What does it cost to align the spins of W⁸⁺?

The tungsten ion W⁸⁺ has 66 electrons and a fixed nucleus, with H = Σᵢ(−½∇ᵢ² − 74/rᵢ) + W (continuum, nonrelativistic, atomic units), where W sums 1/rᵢⱼ over 2145 pairs. Bound the lowest energy E(S) at total spin S = 0, 5, 10, 15, 20, 25, 28, 32 and 33, and compare it with the ground state's, E₀.

Bounds, including those on the percentage cost of full polarization, are rounded outwards (lower ones down, upper ones up). Gaps and percentages come from the printed numbers.

The Hartree–Fock determinant [Kr] 4d¹⁰ 4f¹⁴ 5s² 5p⁴ ³P gives E₀ ≤ −15270. A multiplet of spin S or more has a component with 33 + S electrons up and 33 − S down, which fill levels separately. Without W, shell n holds n² of each at −2738/n²:

S | up, by shell | down, by shell | Σ 1/(2n²) | E(S) ≥
0 | 1 + 4 + 9 + 16 + 3 | 1 + 4 + 9 + 16 + 3 | 103/25 | −22562
5 | 1 + 4 + 9 + 16 + 8 | 1 + 4 + 9 + 14 | 1639/400 | −22438
10 | 1 + 4 + 9 + 16 + 13 | 1 + 4 + 9 + 9 | 3233/800 | −22130
15 | 1 + 4 + 9 + 16 + 18 | 1 + 4 + 9 + 4 | 797/200 | −21822
20 | 1 + 4 + 9 + 16 + 23 | 1 + 4 + 8 | 1757/450 | −21381
25 | 1 + 4 + 9 + 16 + 25 + 3 | 1 + 4 + 3 | 89/24 | −20307
28 | 1 + 4 + 9 + 16 + 25 + 6 | 1 + 4 | 43/12 | −19623
32 | 1 + 4 + 9 + 16 + 25 + 10 | 1 | 113/36 | −17189
33 | 1 + 4 + 9 + 16 + 25 + 11 | 0 | 191/72 | −14527

This already excludes S = 33 for the ground state. Smearing the 66 electrons to Gaussians of width s lowers their repulsion, and their difference from a screening charge (charges q shaped like exp(−r²/a²)) has a positive Coulomb energy. Dropping that square gives Onsager's inequality W ≥ Σᵢu(rᵢ) − D, with u(r) = maxₛ[Σq erf(r/√(a² + s²))/r − 1/(√(2π)s)] and D = ΣΣqq′/√(π(a² + a′²)). That leaves independent electrons, whose lowest levels we add up. In −½∇² − 74/r + u with no condition on the spin, (q, a) = (3.5, 0.028), (13.5, 0.1), (26.2, 0.3), (22.3, 0.66) gives D ≤ 5785.52 and, per electron, the lower bounds 1s² −2371.77, 2s² −397.75, 2p⁶ −382.94, 3s² −95.89, 3p⁶ −88.74, 3d¹⁰ −75.03, 4s² −23.75, 4p⁶ −20.67, 4d¹⁰ −14.95, 4f¹⁴ −7.35, 5s² −7.34, 5p⁴ −6.33, so E₀ ≥ −9775.12 − 5785.52 ≥ −15561.

Refitting the screening for each S, and taking a determinant of that spin, brackets each excitation energy:

S | determinant | E(S) ≤ | E(S) ≥ | E(S) − E₀
0 | [Kr] 4d¹⁰ 4f¹⁴ 5s² 5p⁴ | −15270 | −15561 | 0 to 291
5 | [Kr] 4d¹⁰ 4f¹² 5s 5p³ 5d⁴ | −15263 | −15550 | 0 to 298
10 | [Kr] 4d¹⁰ 4f⁷ 5s 5p³ 5d⁵ 5f 6s 6p² | −15239 | −15520 | 0 to 322
15 | [Kr] 4d⁵ 4f⁷ 5s 5p³ 5d⁵ 5f⁷ 6s 6p | −15164 | −15435 | 0 to 397
20 | [Ar] 3d⁹ 4s 4p³ 4d⁵ 4f⁷ 5s 5p³ 5d⁵ 5f⁷ 6s 6p³ 6d³ | −14986 | −15242 | 28 to 575
25 | [Ne] 3s² 3p⁵ 3d⁵ 4s 4p³ 4d⁵ 4f⁷ 5s 5p³ 5d⁵ 5f⁷ 5g³ 6s 6p³ 6d⁵ | −14527 | −14758 | 512 to 1034
28 | [Ne] 3s 3p³ 3d⁵ 4s 4p³ 4d⁵ 4f⁷ 5s 5p³ 5d⁵ 5f⁷ 5g⁶ 6s 6p³ 6d⁵ | −14193 | −14406 | 864 to 1368
32 | 1s² 2s 2p³ 3s 3p³ 3d⁵ 4s 4p³ 4d⁵ 4f⁷ 5s 5p³ 5d⁵ 5f⁷ 5g⁹ 6s 6p³ 6d⁵ 6f | −12467 | −12631 | 2639 to 3094
33 | 1s 2s 2p³ 3s 3p³ 3d⁵ 4s 4p³ 4d⁵ 4f⁷ 5s 5p³ 5d⁵ 5f⁷ 5g⁹ 6s 6p³ 6d⁵ 6f² | −10013 | −10150 | 5120 to 5548

Here are the certificates for four of these rows. For S = 15, (q, a) = (3.5, 0.028), (13.4, 0.1), (25.4, 0.29), (23.1, 0.91) and D ≤ 5293.16 (the unrounded sum of self-energies near 175, 716, 888, 234 and cross terms near 510, 344, 100, 1252, 382, 693). For S = 20, (q, a) = (3.3, 0.027), (11.6, 0.093), (23.7, 0.26), (26.4, 0.94) and D ≤ 4997.10 (the unrounded sum of self-energies near 161, 577, 862, 296 and cross terms near 446, 338, 105, 1123, 366, 724). For S = 28, (q, a) = (2.8, 0.025), (10.3, 0.084), (20.7, 0.29), (31.2, 0.9) and D ≤ 4324.11 (the unrounded sum of self-energies near 125, 504, 589, 431 and cross terms near 371, 225, 109, 797, 401, 771). For S = 33, (q, a) = (3.3, 0.043), (12.4, 0.15), (24, 0.43), (25.5, 1) and D ≤ 3625.98 (the unrounded sum of self-energies near 101, 409, 534, 259 and cross terms near 296, 207, 94.9, 737, 353, 634). Lower bounds on the filled levels:

subshell | S = 15 | S = 20 | S = 28 | S = 33
1s | 1↑ 1↓ −2382.07 | 1↑ 1↓ −2389.80 | 1↑ 1↓ −2419.52 | 1↑ −2500.84
2s | 1↑ 1↓ −407.88 | 1↑ 1↓ −415.59 | 1↑ 1↓ −441.49 | 1↑ −481.86
2p | 3↑ 3↓ −393.11 | 3↑ 3↓ −400.95 | 3↑ 3↓ −427.78 | 3↑ −474.29
3s | 1↑ 1↓ −105.52 | 1↑ 1↓ −111.65 | 1↑ −128.21 | 1↑ −143.97
3p | 3↑ 3↓ −98.42 | 3↑ 3↓ −104.67 | 3↑ −122.03 | 3↑ −139.49
3d | 5↑ 5↓ −84.82 | 5↑ 4↓ −91.42 | 5↑ −110.80 | 5↑ −130.66
4s | 1↑ 1↓ −31.09 | 1↑ −35.30 | 1↑ −42.09 | 1↑ −47.77
4p | 3↑ 3↓ −27.98 | 3↑ −32.20 | 3↑ −39.16 | 3↑ −45.31
4d | 5↑ −22.21 | 5↑ −26.47 | 5↑ −33.87 | 5↑ −40.50
4f | 7↑ −14.62 | 7↑ −18.97 | 7↑ −27.22 | 7↑ −33.59
5s | 1↑ −10.28 | 1↑ −12.20 | 1↑ −14.32 | 1↑ −16.06
5p | 3↑ −9.03 | 3↑ −10.88 | 3↑ −12.97 | 3↑ −14.79
5d | 5↑ −6.84 | 5↑ −8.53 | 5↑ −10.56 | 5↑ −12.36
5f | 7↑ −4.29 | 7↑ −5.69 | 7↑ −7.53 | 7↑ −8.96
5g | empty | empty | 6↑ −4.09 | 9↑ −4.85
6s | 1↑ −4.38 | 1↑ −5.05 | 1↑ −5.59 | 1↑ −6.09
6p | 1↑ −3.92 | 3↑ −4.54 | 3↑ −5.05 | 3↑ −5.54
6d | empty | 3↑ −3.68 | 5↑ −4.12 | 5↑ −4.54
6f | empty | empty | empty | 2↑ −3.29

So E(15) ≥ −10141.67 − 5293.16 ≥ −15435, E(20) ≥ −10244.65 − 4997.10 ≥ −15242, E(28) ≥ −10081.08 − 4324.11 ≥ −14406 and E(33) ≥ −6523.23 − 3625.98 ≥ −10150. As −15242 > −15270, every ground state of W⁸⁺ has S ≤ 19. S = 15 is not excluded: its determinant is 106 above the best one, but its gap is 271. Between neighbouring rows the bounds prove E(20) < E(25), E(25) < E(28), E(28) < E(32) and E(32) < E(33).

Each gap, split by evaluating the steps in the determinant, against its exchange energy X (uncertified):

S | gap | smearing loss | dropped square | the rest | X | gap/X
0 | 291 | 126 | 162 | 3 | 299 | 0.97
5 | 287 | 124 | 161 | 2 | 299 | 0.96
10 | 281 | 121 | 157 | 3 | 295 | 0.95
15 | 271 | 117 | 151 | 3 | 293 | 0.92
20 | 256 | 109 | 144 | 3 | 288 | 0.89
25 | 231 | 97 | 131 | 3 | 277 | 0.83
28 | 213 | 88 | 122 | 3 | 275 | 0.77
32 | 164 | 66 | 97 | 1 | 255 | 0.64
33 | 137 | 50 | 85 | 2 | 237 | 0.58

From S = 0 to 33 the antiparallel pairs, which no Fermi hole keeps apart, go from 1089 to 0, and the smearing loss from 42% to 21% of X. Full polarization costs between 33.5% and 35.7% of the total binding energy.